Handy–Bessis bounds for the well 0.5x⁸ + x⁶ + x⁴ + x³ + x²

A particle on the whole line has H = p² + V, with V = 0.5x⁸ + x⁶ + x⁴ + x³ + x² and ħ = 2m = 1. Bound the lowest level, E₀.

Bounds, including derived ones, are rounded outwards (lower ones down, upper ones up). Widths come from the printed numbers.

The lowest state has no node, so μₜ = ∫xᵗψ dx are the moments of a positive measure. For a test function h, (H − E)h = R with
  R = −h″ + (0.5x⁸ + x⁶ + x⁴ + x³ + x² − E)h.
At E = E₀, ∫Rψ dx = 0. Taking h = xᵗ gives
  0.5μₜ₊₈ + μₜ₊₆ + μₜ₊₄ + μₜ₊₃ + μₜ₊₂ − Eμₜ − t(t − 1)μₜ₋₂ = 0
With μ₀ = 1, in terms of E, μ₁, μ₂, μ₃, μ₄, μ₅, μ₆ and μ₇,
  μ₈ = 2E − 2μ₂ − 2μ₃ − 2μ₄ − 2μ₆
  μ₉ = 2Eμ₁ − 2μ₃ − 2μ₄ − 2μ₅ − 2μ₇
  μ₁₀ = 4 − 4E + 4μ₂ + 2Eμ₂ + 4μ₃ + 2μ₄ − 2μ₅ + 2μ₆
  μ₁₁ = 12μ₁ − 4Eμ₁ + 4μ₃ + 2Eμ₃ + 4μ₄ + 2μ₅ − 2μ₆ + 2μ₇

Their Hankel matrix must be positive. For instance,
  μ₆μ₈ − μ₇² = 2Eμ₆ − 2μ₂μ₆ − 2μ₃μ₆ − 2μ₄μ₆ − 2μ₆² − μ₇² ≥ 0
Where that fails, some h has R > 0, which the integral above forbids at E₀. At E = 1.5,
  h = x⁴ + 0.3x³ − 4.4x² − 0.6x + 5.7
  h″ = 12x² + 1.8x − 8.8
  R = 0.5x¹² + 0.15x¹¹ − 1.2x¹⁰ − 0.55x⁸ + 0.7x⁷ + 2.6x⁶ − 4.7x⁵ − 0.8x⁴ + 4.65x³ + 0.3x² − 0.9x + 0.25
R is positive, with minimum 0.11 at x ≈ 0.251. As h > 0 too, the local energy E + R/h exceeds E, and E₀ > 1.5 (Barta).
At E = 1.9,
  h = x⁶ − 10x⁴ − x³ + 34x² + 3x − 36
  h″ = 30x⁴ − 120x² − 6x + 68
  R = 0.5x¹⁴ − 4x¹² − 0.5x¹¹ + 8x¹⁰ + 1.5x⁹ + 7x⁸ − 8x⁷ − 14.9x⁶ + 36x⁵ − 10x⁴ − 31.1x³ + 19.4x² + 0.3x + 0.4
R is positive, with minimum 0.40 at x ≈ −0.00759. Here h changes sign at x ≈ −1.49 and 1.33. Kept only where h < 0, so that hR < 0, the test function is a trial state of energy below E, so E₀ < 1.9.
The table has the best bounds found as more moments are used, each with an exactly checked h. Diagonalization guides the search for E. The interval's width is relative to the first excitation energy, E₁ − E₀ ≈ 4.33.

moments up to | matrix size | E₀ | width | seconds
x⁸ | 5 | ≥ −0.1 | — | 0.02
x¹⁰ | 6 | ≥ −0.1 | — | 0.02
x¹² | 7 | ≥ 1.55 | — | 0.03
x¹⁴ | 8 | [1.55, 1.82] | 0.062 | 0.04
x¹⁶ | 9 | [1.57, 1.73] | 0.037 | 0.05
x²⁰ | 11 | [1.673, 1.699] | 0.0060 | 0.08
x²⁴ | 13 | [1.6763, 1.6800] | 8.5×10⁻⁴ | 0.1
x²⁸ | 15 | [1.67863, 1.67900] | 8.5×10⁻⁵ | 0.2
x³² | 17 | [1.678756, 1.678812] | 1.3×10⁻⁵ | 0.2
x⁴⁰ | 21 | [1.67877787, 1.6787792] | 3.1×10⁻⁷ | 0.5

Any positive factor may multiply both the measure and the test function, which changes the recursion. With moments up to x¹⁴, and factors scaled to the diagonalized state's size:

factor | E₀ | width
exp(−0.4x²) | [1.60, 1.97] | 0.085
exp(−x²) | [1.52, 1.76] | 0.055
exp(−3x²) | [1.23, 2.3] | 0.25
exp(−0.4x⁴) | [1.28, 1.83] | 0.13
exp(−x⁴) | ≤ 2.15 | —
exp(−2x⁴) | ≤ 2.5 | —

With the factor exp(−x²),
  R = −h″ + 4xh′ + (0.5x⁸ + x⁶ + x⁴ + x³ − 3x² + 2 − E)h
  0.5μₜ₊₈ + μₜ₊₆ + μₜ₊₄ + μₜ₊₃ − 3μₜ₊₂ + [2(2t + 1) − E]μₜ − t(t − 1)μₜ₋₂ = 0
At E = 1.65,
  h = x⁸ + 0.2x⁷ − 3x⁶ + x⁵ − 4x⁴ − 2.8x³ + 5.7x² − 3.7x + 33.2
  h′ = 8x⁷ + 1.4x⁶ − 18x⁵ + 5x⁴ − 16x³ − 8.4x² + 11.4x − 3.7
  h″ = 56x⁶ + 8.4x⁵ − 90x⁴ + 20x³ − 48x² − 16.8x + 11.4
  R = 0.5x¹⁶ + 0.1x¹⁵ − 0.5x¹⁴ + 0.7x¹³ − 4x¹² + 0.8x¹¹ − 6.95x¹⁰ − 7.25x⁹ + 60.65x⁸ − 7.83x⁷ − 80.95x⁶ + 22.35x⁵ + 37x⁴ − 10.28x³ − 4.005x² + 0.705x + 0.22
R is positive, with minimum 0.047 at x ≈ −0.214. Also h > 0, so E₀ > 1.65.
At E = 1.8,
  h = x⁶ − 2x⁵ + 10x⁴ + 4x³ − 6x² + 5x − 50
  h′ = 6x⁵ − 10x⁴ + 40x³ + 12x² − 12x + 5
  h″ = 30x⁴ − 40x³ + 120x² + 24x − 12
  R = 0.5x¹⁴ − x¹³ + 6x¹² + 8x¹⁰ + 5.5x⁹ − 26x⁸ + 25x⁷ − 57.8x⁶ − 53.4x⁵ + 105x⁴ + 23.8x³ − 19.2x² − 3x + 2
R is positive, with minimum 0.70 at x ≈ 0.296. Here h changes sign at x ≈ −1.54 and 1.47, so E₀ < 1.8.

moments up to | E₀ with this factor | width | seconds
x⁸ | ≥ 0.2 | — | 0.02
x¹⁰ | [1.25, 2.7] | 0.33 | 0.03
x¹² | [1.29, 1.81] | 0.12 | 0.03
x¹⁴ | [1.52, 1.76] | 0.055 | 0.04
x¹⁶ | [1.657, 1.76] | 0.024 | 0.05
x²⁰ | [1.668, 1.6815] | 0.0031 | 0.08
x²⁴ | [1.67842, 1.6803] | 4.3×10⁻⁴ | 0.1
x²⁸ | [1.67859, 1.678826] | 5.5×10⁻⁵ | 0.2
x³² | [1.678771, 1.678801] | 6.9×10⁻⁶ | 0.2
x⁴⁰ | [1.67877801, 1.67877845] | 1.0×10⁻⁷ | 0.4

Perturbation theory about the oscillator 4x², whose lowest state is exp(−x²), multiplies that state by 1 + h₁ + h₂ + …, with
  h₁ = (−384x + 189x² − 256x³ − 642x⁴ − 240x⁶ − 48x⁸)/3072
Its partial sums, of the terms as rounded, compare with the best bounds on E₀ as follows.

order | energy term | sum | (sum − nearer bound)/(E₁ − E₀)
0 and 1 | 961/512 ≈ 1.877 | 1.877 | 0.046
2 | ≈ −1.276 | 0.601 | −0.25
3 | ≈ 18.204 | 18.805 | 4.0
4 | ≈ −623.371 | −604.566 | −140

Let E* be the lowest level for V = 0.5x⁸ + x⁶ + x⁴ + 0.5x³ + x². With test functions exp(−x²) h,
  R = −h″ + 4xh′ + (0.5x⁸ + x⁶ + x⁴ + 0.5x³ − 3x² + 2 − E)h
  0.5μₜ₊₈ + μₜ₊₆ + μₜ₊₄ + 0.5μₜ₊₃ − 3μₜ₊₂ + [2(2t + 1) − E]μₜ − t(t − 1)μₜ₋₂ = 0
  μ₈ = −4 + 2E + 6μ₂ − μ₃ − 2μ₄ − 2μ₆
  μ₉ = −12μ₁ + 2Eμ₁ + 6μ₃ − μ₄ − 2μ₅ − 2μ₇
  μ₁₀ = 12 − 4E − 32μ₂ + 2Eμ₂ + 2μ₃ + 10μ₄ − μ₅ + 2μ₆
At E = 1.5,
  h = x⁶ − 7x⁴ − 2x³ + 10x² − 3x + 41
  h′ = 6x⁵ − 28x³ − 6x² + 20x − 3
  h″ = 30x⁴ − 84x² − 12x + 20
  R = 0.5x¹⁴ − 2.5x¹² − x¹¹ − x¹⁰ − 3x⁹ + 20.5x⁸ − 8.5x⁷ + 95.5x⁶ + 8x⁵ − 136x⁴ + 4.5x³ + 46x² − 1.5x + 0.5
R is positive, with minimum 0.49 at x ≈ 0.0163. Also h > 0, so E* > 1.5.
At E = 1.84,
  h = x⁴ − 0.5x² + 0.1x − 4.2
  h′ = 4x³ − x + 0.1
  h″ = 12x² − 1
  R = 0.5x¹² + 0.75x¹⁰ + 0.05x⁹ − 1.6x⁸ + 0.6x⁷ − 7.7x⁶ − 0.15x⁵ + 13.51x⁴ − 2.4x³ − 3.48x² + 0.416x + 0.328
R is positive, with minimum 0.047 at x ≈ −0.343. Here h changes sign at x ≈ −1.53 and 1.51, so E* < 1.84.
Moments up to x⁴⁰ put E* in [1.69366507, 1.69366543], and E* − E₀ in [0.01488662, 0.01488742].